Ground-state bootstrap of a circuit of five Josephson junctions on three islands

Superconducting islands 1, 2 and 3 and the ground, 0, are joined by the junctions 1–0 (area 0.75, two pairs at a time), 1–2, 1–3 (area 2, flux phase π), 2–0 and 3–0. A junction of the default area, 1, has capacitance C and Josephson energy 4, in units of e²/2C. A further capacitance C joins each of 1–0, 2–0 and 3–0. H = 4nᵀc⁻¹n + V, where c is the capacitance matrix in units of C, nⱼ = −i ∂/∂φⱼ counts Cooper pairs, with no cut-off, and
  V = −4 cos φ₂ − 4 cos φ₃ − 3 cos 2φ₁ + 8 cos(φ₁ − φ₃) − 4 cos(φ₁ − φ₂).
Bound the ground energy E₀ on both sides.

Bounds, including derived ones, are rounded outwards (lower ones down, upper ones up). Gaps and growth factors come from the printed numbers.

Here c = [4.75, −1, −2; −1, 3, 0; −2, 0, 4], so the charging energy is (48n₁² + 32n₁n₂ + 48n₁n₃ + 60n₂² + 16n₂n₃ + 53n₃²)/41. The ground state is invariant under (φ₁, φ₂, φ₃) → (−φ₁, −φ₂, −φ₃). For an angle θ, write i[H, θ] = 2κm with [θ, m] = i, and V′ = i[m, V]. The stationarity of m sin tθ is the recursion 2κt⟨m cos tθ m⟩ = ⟨V′ sin tθ⟩ − ½κt³⟨cos tθ⟩. For instance, at t = 1:
  θ = 2φ₁: κ = 192/41, m = (6n₁ + 2n₂ + 3n₃)/12, V′ = (2 sin φ₂ + 3 sin φ₃ + 9 sin 2φ₁ − 6 sin(φ₁ − φ₃) + 4 sin(φ₁ − φ₂))/3
    ⟨m cos θ m⟩ = (369 − 576⟨cos 2φ₁⟩ + 164⟨cos(φ₁ + φ₂)⟩ − 246⟨cos(φ₁ + φ₃)⟩ − 82⟨cos(2φ₁ + φ₂)⟩ − 123⟨cos(2φ₁ + φ₃)⟩ + 123⟨cos(2φ₁ − φ₃)⟩ + 82⟨cos(2φ₁ − φ₂)⟩ − 369⟨cos 4φ₁⟩ + 246⟨cos(3φ₁ − φ₃)⟩ − 164⟨cos(3φ₁ − φ₂)⟩)/2304
  θ = φ₁ − φ₃: κ = 53/41, m = (24n₁ + 8n₂ − 29n₃)/53, V′ = (32 sin φ₂ − 116 sin φ₃ + 144 sin 2φ₁ − 424 sin(φ₁ − φ₃) + 64 sin(φ₁ − φ₂))/53
    ⟨m cos θ m⟩ = (−17384 + 4756⟨cos φ₁⟩ + 5904⟨cos(φ₁ + φ₃)⟩ − 2809⟨cos(φ₁ − φ₃)⟩ + 2624⟨cos(φ₂ − φ₃)⟩ − 1312⟨cos(φ₁ + φ₂ − φ₃)⟩ − 4756⟨cos(φ₁ − 2φ₃)⟩ + 1312⟨cos(φ₁ − φ₂ − φ₃)⟩ − 5904⟨cos(3φ₁ − φ₃)⟩ + 17384⟨cos(2φ₁ − 2φ₃)⟩ − 2624⟨cos(2φ₁ − φ₂ − φ₃)⟩)/11236

For a real periodic F, H is the local energy ε = (H exp F)/exp F plus a positive form in the operators ∂ⱼ − ∂ⱼF. Take
  F = 0.7 cos φ₂ + 0.9 cos φ₃ + 0.4 cos 2φ₁ − 1.4 cos(φ₁ − φ₃) + 0.6 cos(φ₁ − φ₂)
  ∂₁F = −0.8 sin 2φ₁ + 1.4 sin(φ₁ − φ₃) − 0.6 sin(φ₁ − φ₂)
  ∂₂F = −0.7 sin φ₂ + 0.6 sin(φ₁ − φ₂)
  ∂₃F = −0.9 sin φ₃ − 1.4 sin(φ₁ − φ₃)
  ε = (−23429 + 3612 cos φ₁ − 24400 cos φ₂ − 23260 cos φ₃ − 9240 cos 2φ₁ − 3072 cos(φ₁ + φ₂) + 5376 cos(φ₁ + φ₃) + 50760 cos(φ₁ − φ₃) − 23680 cos(φ₁ − φ₂) + 2940 cos 2φ₂ + 1008 cos(φ₂ + φ₃) + 1680 cos(φ₂ − φ₃) + 4293 cos 2φ₃ + 1792 cos(2φ₁ + φ₂) + 3456 cos(2φ₁ + φ₃) − 3456 cos(2φ₁ − φ₃) − 1792 cos(2φ₁ − φ₂) − 1568 cos(φ₁ + φ₂ − φ₃) − 7308 cos(φ₁ − 2φ₃) + 1728 cos(φ₁ − φ₂ + φ₃) − 160 cos(φ₁ − φ₂ − φ₃) + 3696 cos(φ₁ − 2φ₂) + 3072 cos 4φ₁ − 5376 cos(3φ₁ − φ₃) + 3072 cos(3φ₁ − φ₂) + 10388 cos(2φ₁ − 2φ₃) − 2688 cos(2φ₁ − φ₂ − φ₃) + 2736 cos(2φ₁ − 2φ₂))/8200
A sum of squares proves ε ≥ −11.22, so E₀ ≥ −11.22.

At level L, an operator O combines products of up to L of V's exponentials, and of up to L − 1 with one nⱼ. Every state has ⟨O†O⟩ ≥ 0, and the ground state is stationary and has ⟨O†[H, O]⟩ ≥ 0 too. The least and greatest ⟨H⟩ that they allow bound E₀, by exactly checked semidefinite duals. The gap is from the lower bound to the best trial energy, relative to the zero-point energy, E₀ − min V ≈ 5.22.

L | operators | lower, from ⟨O†O⟩ alone | lower | upper | gap | seconds
1 | 14 | −12.22 | −11.94 | none | 0.31 | 0.08
2 | 88 | −10.341 | −10.3323 | −8.40 | 6.3×10⁻⁴ | 20

Trial states give E₀ ≤ −9.23 (a product state) and E₀ ≤ −10.3290 (all |nⱼ| ≤ 9). With constraints left out at level 2:

restriction | lower | distance from the best trial energy grows by
no product of two exponentials | −10.59 | ×79
no new operator uses 2φ₁ | −10.363 | ×10
no new operator uses φ₃ | −10.340 | ×3.3

The constraints bound other means too. The last two columns are uncertified.

mean of | certified at level 2, with ⟨H⟩ ≤ the trial energy | an optimum of ⟨O†O⟩ ≥ 0 at level 1 | product state
cos 2φ₁ | [0.478, 0.500] | 0.58 | 0.66
cos(φ₁ − φ₂) | [0.001, 0.072] | 0.44 | −0.23
cos(φ₁ − φ₃) | [−0.8696, −0.8656] | −0.81 | −0.79
cos φ₂ | [0.153, 0.230] | 0.48 | 0.26

O = −sin φ₂ + 0.6 sin φ₃ − 0.1 sin 2φ₁ − 0.5 sin(φ₁ − φ₃) − 0.6 sin(φ₁ − φ₂) has zero mean, ⟨O[H, O]⟩ ≤ 1.632 and ⟨O²⟩ ≥ 1.516, so E₁ − E₀ ≤ 1.077 (diagonalization gives 0.972). The harmonic approximation min V + ½Σω, with min V ≈ −15.554 and ω ≈ 1.73, 4.67, 5.78, gives −9.464, which is provably too high.